Density-matrix bounds for ClPO as the P–Cl bond stretches, (6e, 5o)

The model geometry is Cs, with these bond lengths in Å: P–O 1.48; P–Cl 2.08. Angle: Cl–P–O 110°. From there P–Cl is set to r = 1.8, 2.08, 2.5, 3, 3.5 and 4.2 Å, the pieces moving rigidly. At each point H is the Coulomb Hamiltonian of 6 electrons in the 5 natural orbitals of a ¹A′ CASSCF/def2-SVP solution, with 17 inner orbitals (14 a′, 3 a″) kept full. This finite model is defined by its integrals in double precision, and its lower bounds say nothing about the continuum.

Orbitals at 2.08 Å (Cs labels; main atomic weights):
1 (a′): σ*(P–O); P 3s 54%, P 3p 22%
2 (a′): σ(P–O); O 2p 74%, P 3p 18%
3 (a″): π(P–O); O 2p 70%, P 3p 27%
4 (a″): π*(P–O); P 3p 60%, O 2p 28%
5 (a′): σ*(P–O); P 3p 38%, O 2p 17%, P 3s 12%, non-valence 20%

E(r) is H's lowest singlet eigenvalue, in millihartree (mEh) from −874.793 hartree. The correlation energy will mean its depth below the restricted Hartree–Fock solution of H that is reached from Φ, the closed-shell determinant of these orbitals with most weight in that state. How do the lower bounds hold up along this path, and do MP2 or coupled cluster fall below them?

Energy bounds are rounded outwards (lower ones down, upper ones up), and MP2, CCSD and CCSD(T) energies towards E. The bounds' gaps, and the percentages that follow, come from the printed numbers.

⟨H⟩ is linear in the one- and two-electron density matrices (the moments), so its minimum under conditions that every state obeys is a lower bound, here certified in interval arithmetic. The minimizing moments are called the optimum. With annihilators a, occupations n = a†a and their total N, ⟨B†B⟩ ≥ 0 for any linear combination B of monomials aa (D), a†a† (Q) or a†a (G). For aaa (T1) or a†aa (T2), the three-electron terms cancel in ⟨B†B + BB†⟩ ≥ 0. The moments are spin-invariant, and obey the sum rules ⟨X(N − 6)⟩ = ⟨XS_z⟩ = 0 for X = 1 or a†a.

Full CI gives the trial state Ψ (¹A′), which is numerically exact, so the gaps below are the lower bounds' own slack.
r | natural occupations | weight of Φ | correlation energy | E ≤
1.8 Å | 2.00 1.98 1.94 0.06 0.02 | 0.96 | 70.7 | −38.228
2.08 Å | 2.00 1.97 1.93 0.07 0.03 | 0.95 | 73.6 | −73.776
2.5 Å | 2.00 1.96 1.93 0.07 0.04 | 0.95 | 78.6 | −47.812
3 Å | 2.00 1.95 1.93 0.07 0.05 | 0.94 | 84.3 | 0.320
3.5 Å | 1.99 1.94 1.93 0.07 0.06 | 0.94 | 87.8 | 44.526
4.2 Å | 1.99 1.94 1.93 0.08 0.06 | 0.93 | 90.2 | 90.594

Lower bounds, with each gap as a share of the correlation energy:
r | DQ | DQG | DQG+T1 | DQG+T1+T2
1.8 Å | −195.0 (222%) | −40.36 (3.0%) | −39.337 (1.6%) | −38.316 (0.12%)
2.08 Å | −238.3 (224%) | −75.97 (3.0%) | −74.997 (1.7%) | −73.902 (0.17%)
2.5 Å | −238.5 (243%) | −50.30 (3.2%) | −49.541 (2.2%) | −48.187 (0.48%)
3 Å | −213 (253%) | −2.70 (3.6%) | −1.92 (2.7%) | −0.326 (0.77%)
3.5 Å | −180 (256%) | 41.09 (3.9%) | 41.99 (2.9%) | 43.718 (0.92%)
4.2 Å | −141 (257%) | 86.85 (4.2%) | 87.84 (3.1%) | 89.662 (1.0%)
mean seconds | 0.06 | 0.1 | 0.1 | 0.4

Next is the DQG optimum, uncertified. An eigenvalue is the least value of a condition's mean square over B with coefficients of norm 1 (– if above −10⁻⁵).
r | DQG gap | largest difference from Ψ's occupations | T1 eigenvalue | T2 eigenvalue | gap closed by T1
1.8 Å | 2.132 | 0.0044 | −0.0018 | −0.0031 | 48%
2.08 Å | 2.194 | 0.0048 | −0.0017 | −0.0033 | 44%
2.5 Å | 2.488 | 0.0055 | −0.0014 | −0.0033 | 31%
3 Å | 3.02 | 0.0067 | −0.0022 | −0.0039 | 26%
3.5 Å | 3.436 | 0.0071 | −0.0031 | −0.0051 | 26%
4.2 Å | 3.744 | 0.0080 | −0.0036 | −0.0056 | 26%

At 2.08 Å, Ψ has the leading weights |22200⟩ 0.953, |22020⟩ 0.025, |21111⟩ 0.014 (digits are occupations of that point's natural orbitals, in order). The DQG optimum violates T2, for example on orbitals 2 [σ(P–O)], 3 [π(P–O)], 4 [π*(P–O)] and 5 [σ*(P–O)]. Take B₁ = a†₄↓a₅↑a₃↑ and B₂ = a†₃↓a₃↑a₂↑ (braces are anticommutators).
rounded mean of | Ψ | DQG
{B₁†, B₁} = n₃↑(1−n₄↓)n₅↑ + (1−n₃↑)n₄↓(1−n₅↑) = n₄↓ − n₃↑n₄↓ + n₃↑n₅↑ − n₄↓n₅↑ | 0.0304 | 0.0339
{B₂†, B₂} = n₂↑n₃↑(1−n₃↓) + (1−n₂↑)(1−n₃↑)n₃↓ | 0.0043 | 0.0033
{B₁†, B₂} = −[n₃↑ + (1−n₃↑)]a†₃↓a†₅↑a₄↓a₂↑ = −a†₃↓a†₅↑a₄↓a₂↑ | −0.0106 | −0.0114
In the last column the cross term's size exceeds the Cauchy–Schwarz limit √(0.0339×0.0033) = 0.0106. For B = B₁ + 3B₂, ⟨B†B + BB†⟩ = 0.0339 + 9×0.0033 − 6×0.0114 = −0.0048, against 0.0055 in Ψ. Alone, this 2×2 block gives E ≥ −75.90, closing 3.2% of the gap.

That optimum also violates T1, for example on orbitals 1 [σ*(P–O)], 3 [π(P–O)] and 4 [π*(P–O)]. Take B₁ = a₃↑a₁↓a₁↑ and B₂ = a₄↓a₄↑a₃↑.
rounded mean of | Ψ | DQG
{B₁†, B₁} = n₁↑n₁↓n₃↑ + (1−n₁↑)(1−n₁↓)(1−n₃↑) = 1 − n₁↑ − n₁↓ − n₃↑ + n₁↑n₁↓ + n₁↑n₃↑ + n₁↓n₃↑ | 0.9656 | 0.9634
{B₂†, B₂} = n₃↑n₄↑n₄↓ + (1−n₃↑)(1−n₄↑)(1−n₄↓) | 0.0020 | 0.0013
{B₁†, B₂} = [n₃↑ + (1−n₃↑)]a†₁↑a†₁↓a₄↓a₄↑ = a†₁↑a†₁↓a₄↓a₄↑ | −0.0383 | −0.0400
In the last column the cross term's size exceeds the Cauchy–Schwarz limit √(0.9634×0.0013) = 0.0354. For B = B₁ + 19B₂, ⟨B†B + BB†⟩ = 0.9634 + 361×0.0013 − 38×0.0400 = −0.0873, against 0.2322 in Ψ. Alone, this 2×2 block gains next to nothing.

At 4.2 Å, where the DQG gap is largest in mEh, Ψ has the leading weights |22200⟩ 0.933, |21111⟩ 0.025, |22020⟩ 0.021. The DQG optimum violates T2, for example on orbitals 2 [in-plane π(P–O)], 3 [π(P–O)], 4 [π*(P–O)] and 5 [in-plane π*(P–O)]. Take B₁ = a†₂↓a₃↓a₃↑ and B₂ = a†₅↓a₄↑a₃↓.
rounded mean of | Ψ | DQG
{B₁†, B₁} = (1−n₂↓)n₃↑n₃↓ + n₂↓(1−n₃↑)(1−n₃↓) = n₂↓ − n₂↓n₃↑ − n₂↓n₃↓ + n₃↑n₃↓ | 0.0368 | 0.0422
{B₂†, B₂} = n₃↓n₄↑(1−n₅↓) + (1−n₃↓)(1−n₄↑)n₅↓ | 0.0105 | 0.0062
{B₁†, B₂} = −[n₃↓ + (1−n₃↓)]a†₃↑a†₅↓a₄↑a₂↓ = −a†₃↑a†₅↓a₄↑a₂↓ | −0.0171 | −0.0189
In the last column the cross term's size exceeds the Cauchy–Schwarz limit √(0.0422×0.0062) = 0.0162. For B = B₁ + 2B₂, ⟨B†B + BB†⟩ = 0.0422 + 4×0.0062 − 4×0.0189 = −0.0086, against 0.0104 in Ψ. Alone, this 2×2 block gives E ≥ 86.93, closing 2.1% of the gap.

That optimum also violates T1, for example on orbitals 1 [mainly s], 2 [in-plane π(P–O)] and 5 [in-plane π*(P–O)]. Take B₁ = a₂↓a₂↑a₁↑ and B₂ = a₅↓a₅↑a₁↑.
rounded mean of | Ψ | DQG
{B₁†, B₁} = n₁↑n₂↑n₂↓ + (1−n₁↑)(1−n₂↑)(1−n₂↓) = 1 − n₁↑ − n₂↑ − n₂↓ + n₁↑n₂↑ + n₁↑n₂↓ + n₂↑n₂↓ | 0.9543 | 0.9529
{B₂†, B₂} = n₁↑n₅↑n₅↓ + (1−n₁↑)(1−n₅↑)(1−n₅↓) | 0.0188 | 0.0172
{B₁†, B₂} = [n₁↑ + (1−n₁↑)]a†₂↑a†₂↓a₅↓a₅↑ = a†₂↑a†₂↓a₅↓a₅↑ | −0.1240 | −0.1336
In the last column the cross term's size exceeds the Cauchy–Schwarz limit √(0.9529×0.0172) = 0.1280. For B = B₁ + 7B₂, ⟨B†B + BB†⟩ = 0.9529 + 49×0.0172 − 14×0.1336 = −0.0747, against 0.1395 in Ψ. Alone, this 2×2 block gains next to nothing.

MP2, CCSD (iterated from the CISD amplitudes) and CCSD(T) are floating-point values for the same H, on the restricted Hartree–Fock solution that Φ relaxes to.
r | HOMO–LUMO gap (hartree) | MP2 | CCSD | CCSD(T)
1.8 Å | 0.75 | −26.8 | −37.62 | −37.92
2.08 Å | 0.74 | −62.0 | −73.09 | −73.43
2.5 Å | 0.75 | −37.6 | −46.64 | −47.34
3 Å | 0.74 | 10.0 | 2.20 | 0.91
3.5 Å | 0.73 | 54.1 | 46.7 | 45.19
4.2 Å | 0.72 | 100.0 | 93.0 | 91.31
All the values shown lie above the upper bounds, and so above E.

One point's lower bound and another's upper bound enclose E(4.2 Å) − E(2.08 Å), which the trial energies put at 164.37.
conditions | at least | at most | width over that
DQG | 86.85 − (−73.776) = 160.626 | 90.594 − (−75.97) = 166.564 | 3.6%
DQG+T1 | 87.84 − (−73.776) = 161.616 | 90.594 − (−74.997) = 165.591 | 2.4%
DQG+T1+T2 | 89.662 − (−73.776) = 163.438 | 90.594 − (−73.902) = 164.496 | 0.64%
DQG proves that 2.08 Å is the lowest of these points in this orbital space, whereas DQ cannot rule out 1.8 Å, 2.5 Å, 3 Å, 3.5 Å or 4.2 Å.